Landau levels with both Rashba and Dresselhaus coupling

An electron in the continuum plane has H = ½π² + 0.6(σ_xπ_y − σ_yπ_x) + ½(σ_xπ_x − σ_yπ_y) − 0.125σ_z, with π = p + 0.25(−y, x) for a field B = 0.5, Pauli matrices σ and ħ = m = e = 1. With n the Landau index, the parity (−1)ⁿσ_z is conserved. Enclose E, the second Landau level of parity −1.

Bounds, including intermediate ones, are rounded outwards (lower ones down, upper ones up). Relative gaps and percentages come from the printed numbers.

The state (n, σ_z) has energy ½(n + ½) − 0.125σ_z. The Rashba term joins (n, ↑) to (n + 1, ↓), with the squared element 2·0.5·0.6²(n + 1) = 0.36(n + 1). The Dresselhaus term joins (n, ↓) to (n + 1, ↑), with 0.25(n + 1). The sector is a chain with energies aᵢ and bonds bᵢ from i to i + 1:
i | n, spin | aᵢ | bᵢ²
0 | 0, ↓ | 0.375 | 0.25
1 | 1, ↑ | 0.625 | 0.72
2 | 2, ↓ | 1.375 | 0.75
3 | 3, ↑ | 1.625 | 1.44
4 | 4, ↓ | 2.375 | 1.25
5 | 5, ↑ | 2.625 | 2.16
6 | 6, ↓ | 3.375 | 1.75
7 | 7, ↑ | 3.625 | 2.88
8 | 8, ↓ | 4.375 | 2.25
9 | 9, ↑ | 4.625 | 3.6
10 | 10, ↓ | 5.375 | 2.75
11 | 11, ↑ | 5.625 | 4.32
12 | 12, ↓ | 6.375 | 3.25
13 | 13, ↑ | 6.625 | 5.04

Cutting the chain gives upper bounds. For lower bounds, Cauchy–Schwarz trades each bond b of the tail for shifts −w and −b²/w of its two sites. If the tail then stays above ε, there are at most as many levels below ε as negative pivots dᵢ = aᵢ − ε − bᵢ²/dᵢ₊₁.

Keep 6 sites, with w alternating between 0.87 and 0.69 from b₅ on. Site 6 becomes 3.375 − 0.69 − 2.16/0.87 ≥ 0.202, and site 7 becomes 3.625 − 0.87 − 1.75/0.69 ≥ 0.218. Every two sites these rise by 0.17 and 0.28. At ε = 0.194:
  d₅ = 2.431 − 0.87 ≈ 1.561
  d₄ = 2.181 − 1.25/1.561 ≈ 1.38023126
  d₃ = 1.431 − 1.44/1.38023126 ≈ 0.38769658
  d₂ = 1.181 − 0.75/0.38769658 ≈ −0.7535025
  d₁ = 0.431 + 0.72/0.7535025 ≈ 1.386538
  d₀ = 0.181 − 0.25/1.386538 ≈ 0.00069
With one negative pivot, E ≥ 0.194. The plain cut at ε = 0.249 has
  d₅ = 2.376
  d₄ = 2.126 − 1.25/2.376 ≈ 1.59991
  d₃ = 1.376 − 1.44/1.59991 ≈ 0.47595
  d₂ = 1.126 − 0.75/0.47595 ≈ −0.4498
  d₁ = 0.376 + 0.72/0.4498 ≈ 1.9767
  d₀ = 0.126 − 0.25/1.9767 ≈ −0.00047
With two negative pivots, E ≤ 0.249.

Keep 12 sites, with w alternating between 0.78 and 0.58 from b₁₁ on. Site 12 becomes 6.375 − 0.58 − 4.32/0.78 ≥ 0.2565384, and site 13 becomes 6.625 − 0.78 − 3.25/0.58 ≥ 0.2415517. Every two sites these rise by 0.077 and 0.14. At ε = 0.1952805:
  d₁₁ = 5.4297195 − 0.78 ≈ 4.6497195
  d₁₀ = 5.1797195 − 2.75/4.6497195 ≈ 4.588285974
  d₉ = 4.4297195 − 3.6/4.588285974 ≈ 3.645112782
  d₈ = 4.1797195 − 2.25/3.645112782 ≈ 3.5624546485
  d₇ = 3.4297195 − 2.88/3.5624546485 ≈ 2.6212881558
  d₆ = 3.1797195 − 1.75/2.6212881558 ≈ 2.5121088079
  d₅ = 2.4297195 − 2.16/2.5121088079 ≈ 1.5698841325
  d₄ = 2.1797195 − 1.25/1.5698841325 ≈ 1.38348239299
  d₃ = 1.4297195 − 1.44/1.38348239299 ≈ 0.38886780048
  d₂ = 1.1797195 − 0.75/0.38886780048 ≈ −0.748956516
  d₁ = 0.4297195 + 0.72/0.748956516 ≈ 1.39105702
  d₀ = 0.1797195 − 0.25/1.39105702 ≈ 0.000000052
With one negative pivot, E ≥ 0.1952805. The plain cut at ε = 0.1952852 has
  d₁₁ = 5.4297148
  d₁₀ = 5.1797148 − 2.75/5.4297148 ≈ 4.67324252635
  d₉ = 4.4297148 − 3.6/4.67324252635 ≈ 3.65937172885
  d₈ = 4.1797148 − 2.25/3.65937172885 ≈ 3.56485515558
  d₇ = 3.4297148 − 2.88/3.56485515558 ≈ 2.62182783845
  d₆ = 3.1797148 − 1.75/2.62182783845 ≈ 2.51224153027
  d₅ = 2.4297148 − 2.16/2.51224153027 ≈ 1.569924857841
  d₄ = 2.1797148 − 1.25/1.569924857841 ≈ 1.383498348138
  d₃ = 1.4297148 − 1.44/1.383498348138 ≈ 0.388875104067
  d₂ = 1.1797148 − 0.75/0.388875104067 ≈ −0.7489249925
  d₁ = 0.4297148 + 0.72/0.7489249925 ≈ 1.391092785
  d₀ = 0.1797148 − 0.25/1.391092785 ≈ −0.000000028
With two negative pivots, E ≤ 0.1952852.

In exact arithmetic, with gaps relative to the cyclotron energy 0.5:
sites | first w | lower | upper | relative gap | seconds
2 | 0.91 | −0.3 | 1.1 | 2.8 | 0.04
3 | 1 | −0.11 | 0.64 | 1.5 | 0.03
4 | 1.2 | 0.13 | 0.47 | 0.68 | 0.03
5 | 0.83 | 0.18 | 0.32 | 0.28 | 0.04
6 | 0.87 | 0.194 | 0.249 | 0.11 | 0.04
8 | 0.84 | 0.1950 | 0.2002 | 0.010 | 0.04
10 | 0.79 | 0.19527 | 0.19549 | 4.4e-4 | 0.04
12 | 0.78 | 0.1952805 | 0.1952852 | 9.4e-6 | 0.04
15 | 0.57 | 0.1952805836 | 0.1952805897 | 1.2e-8 | 0.03

The eigenstate's weights on sites 0 to 11 are about 0.31324, 0.04047, 0.05195, 0.25764, 0.19383, 0.09831, 0.03365, 0.00857, 0.00194, 3.3e-4, 5.6e-5 and 7.1e-6 (uncertified). They give ⟨σ_z⟩ ≈ −0.189. Second-order perturbation theory from site 1 gives 0.625 + 0.25/0.25 − 0.72/0.75 ≈ 0.665, which is above the best upper bound by 94% of 0.5.

The first three levels of each parity:
parity | level | lower | upper
+1 | 1 | −0.38884 | −0.38883
+1 | 2 | 0.07826 | 0.07827
+1 | 3 | 0.63094 | 0.63095
−1 | 1 | −0.34721 | −0.34720
−1 | 2 | 0.19528 | 0.19529
−1 | 3 | 0.65243 | 0.65244
The ground level has parity +1, and the first gap lies between 0.04162 and 0.04164, against 0.25 without spin–orbit coupling.